Densest packings on the fcc lattice of corners and face centres that avoid given separations

The infinite fcc lattice of corners and face centres consists of the integer points (x, y, z) with no odd coordinate (type A) or two (type B), with metric R² = x² + y² + z². Each site has an occupation n = 0 or 1. Pairs fall into symmetry classes, and no two particles may form a pair of an excluded class.

class | R² | example | pairs per site
1 | 2 | (0,0,0) to (1,1,0), A–B | 3
1′ | 2 | (1,1,0) to (1,0,1), B–B | 3
2 | 4 | (−1,1,0) to (1,1,0), B–B, ends share 2 class-1 neighbours | 3/2
2′ | 4 | (0,0,0) to (2,0,0), A–A | 3/4

Bound the greatest density θ of this hard-core gas, over all configurations, when the excluded classes are {1}, {1, 1′}, {1, 1′, 2} or {1, 1′, 2, 2′}.

An inequality that holds in every state of a small cluster can be averaged over all the cluster's symmetry images. That makes it a linear constraint on θ = ⟨n⟩ in any configuration, periodic or not. Below, a, b, c, … are the values on a cluster's sites, in order, and brackets give the classes of their pairs. In terms of the densities on each type of site, θ = (θ_A + 3θ_B)/4.

Excluding {1}.
On the pair a (0,0,0), b (1,1,0) [types AB; excluded], ⟨(1−a)(1−b)⟩ = 1 − θ_A − θ_B ≥ 0. Hence θ ≤ 3/4.
With vacancies on type A and particles on type B, θ = 3/4 is attained.

Excluding {1, 1′}.
On (1,1,0), (1,0,1) [types BB; excluded], ⟨(1−a)(1−b)⟩ = 1 − 2θ_B ≥ 0. With the constraints so far, θ ≤ 1/2.
On the regular tetrahedron a (0,0,0), b (1,1,0), c (1,0,1), d (0,1,1) [types ABBB; all pairs excluded], only one particle fits, so 1 − θ_A − 3θ_B ≥ 0. With the constraints so far, θ ≤ 1/4.
With particles only at (1,0,1), with periods (2,0,0), (0,2,0), (0,0,2) (4-site cell, space group P4/mmm), θ = 1/4 is attained.

Excluding {1, 1′, 2}. The bound θ ≤ 1/4 still holds.
With particles on type A and vacancies on type B, θ = 1/4 is attained.

Excluding {1, 1′, 2, 2′}.
On (0,0,0), (2,0,0) [types AA; excluded], ⟨(1−a)(1−b)⟩ = 1 − 2θ_A ≥ 0. That gains nothing yet.
On the regular octahedron a (1,0,−1), b (1,−1,0), c (0,0,0), d (2,0,0), e (1,1,0), f (1,0,1) [types BBAABB; all pairs excluded], only one particle fits, so 1 − 2θ_A − 4θ_B ≥ 0. With the constraints so far, θ ≤ 3/16.
With particles only at (3,3,0), (0,1,1), (2,1,1), (3,3,2), (1,0,3), (1,2,3), with periods (4,0,0), (0,4,0), (0,0,4) (32-site cell, space group Pm-3n), θ = 3/16 is attained.

excluded classes | sites in the largest cluster that the bound uses | upper bound | packing's density | gap relative to that density
{1} | 2 | 3/4 | 3/4 | 0
{1, 1′} | 4 | 1/4 | 1/4 | 0
{1, 1′, 2} | 4 | 1/4 | 1/4 | 0
{1, 1′, 2, 2′} | 6 | 3/16 | 3/16 | 0